Effective mass along ∇y from the ground state's density, in a rectangular lattice with plane group p2gg

In the infinite continuum, H = −∇² + (∇²√ρ)/√ρ has ground state √ρ, where

ρ = 1 − 0.4 C₁ − 0.7 C₂
C₁ = sin 2x sin y
C₂ = sin x sin 2y

The coordinates are the phases of the reciprocal basis vectors, in which ∇² = ∂x² + 2∂y². For small k along ∇y the lowest band is φ|k|². Bound φ = m/m*, which is also a mean-field condensate's superfluid fraction at this density.

Bounds are rounded outwards (lower ones down, upper ones up). Percentages come from the printed numbers.

For periodic u, the state √ρ exp(iκ(y + u)) has energy κ²J, where J = ⟨ρ|∇(y + u)|²⟩ is a mean over the cell. The best u is exact to order κ², so φ = min J/2. Subdividing the cell proves 0.13 ≤ ρ ≤ 1.87, so φ ≥ 0.13. By Cauchy–Schwarz, any conserved current also gives a lower bound. A uniform one gives φ ≥ 1/⟨1/ρ⟩ ≥ 0.75, and straight streamlines (Leggett) the mean of each line's harmonic mean, φ ≥ 0.78. At fixed y, ρ averages to 1, so no u(y) improves on φ ≤ 1.

Any u has a residual r = ∇·ρ∇(y + u), and correcting it would lower J by exactly ⟨r (−∇·ρ∇)⁻¹ r⟩. Replacing ρ there by its extremes puts the minimum between J − R/0.13 and J − R/1.87, where R = ⟨r (−∇²)⁻¹ r⟩. These ten waves are needed, with −∇²f = tf:

wave | t | mean square
f₁ = sin 2x cos y | 6 | 1/4
f₂ = sin x cos 2y | 9 | 1/4
f₃ = cos x sin y | 3 | 1/4
f₄ = sin 2y | 8 | 1/2
f₅ = cos 3x sin y | 11 | 1/4
f₆ = cos x sin 3y | 19 | 1/4
f₇ = cos 4x sin 2y | 24 | 1/4
f₈ = cos 3x sin 3y | 27 | 1/4
f₉ = sin 4y | 32 | 1/2
f₁₀ = cos 2x sin 4y | 36 | 1/4

∇y·∇C₁ = 2 f₁ and ∇y·∇C₂ = 4 f₂. So u = 0 has r = −0.8 f₁ − 2.8 f₂ and R = 0.8²×(1/4)/6 + 2.8²×(1/4)/9 ≈ 0.24444, giving 0.05 ≤ φ ≤ 0.94, which gains nothing from below. Next vary u in f₁ and f₂.

−∇·(C₁∇f₁) = f₄ − 3 f₇
−∇·(C₂∇f₁) = −f₅ + 2 f₆ − 3 f₈
−∇·(C₁∇f₂) = −(3/4) f₃ + (7/4) f₅ + (11/4) f₆ − (15/4) f₈
−∇·(C₂∇f₂) = 4 f₉ − (9/2) f₁₀

With coefficients c₁ and c₂, J = 2 + 0.4 c₁ + 1.4 c₂ + 1.5 c₁² + 2.25 c₂². Near its minimum, u = −0.13 f₁ − 0.31 f₂ has J ≈ 1.756 and
r = −0.02 f₁ − 0.01 f₂ + 0.093 f₃ − 0.052 f₄ − 0.126 f₅ − 0.523 f₆ + 0.156 f₇ + 0.738 f₈ − 0.868 f₉ + 0.9765 f₁₀.
Then R ≈ 0.0286 (its largest parts being 41% from f₉, 23% from f₁₀ and 18% from f₈), so 0.76 ≤ φ ≤ 0.88. The best u has the symmetry of ∇y·∇ρ, and all such waves up to a cutoff give:

symmetrized waves in u | J/2 ≤ | φ ≥ | φ ≤ | width/(1 − φ) | time
6 with t ≤ 9 | 0.88 | 0.76 | 0.87 | 77% | 1 ms
14 with t ≤ 25 | 0.876 | 0.779 | 0.869 | 63% | 0.9 ms
31 with t ≤ 54 | 0.860 | 0.844 | 0.859 | 10% | 10 ms
69 with t ≤ 123 | 0.8570 | 0.8543 | 0.8568 | 1.7% | 2 ms
152 with t ≤ 274 | 0.85639 | 0.85623 | 0.85638 | 0.10% | 8 ms
337 with t ≤ 603 | 0.8563503 | 0.8563473 | 0.8563501 | 0.0019% | 23 ms

So 1.1677466 ≤ m*/m ≤ 1.1677506. Second order in ρ − 1 gives 1 − 0.24444/2, which is provably too high, by about 15% of 1 − φ. Along ∇x, φ lies in [0.955, 0.956], so that direction is lighter.

Changing the modulation gives:

ρ | second order | certified φ
1 − 0.2 C₁ − 0.35 C₂ | 0.969 | [0.968, 0.969]
1 − 0.7 C₂ | 0.891 | [0.879, 0.880]
1 − 0.4 C₁ | 0.987 | [0.986, 0.987]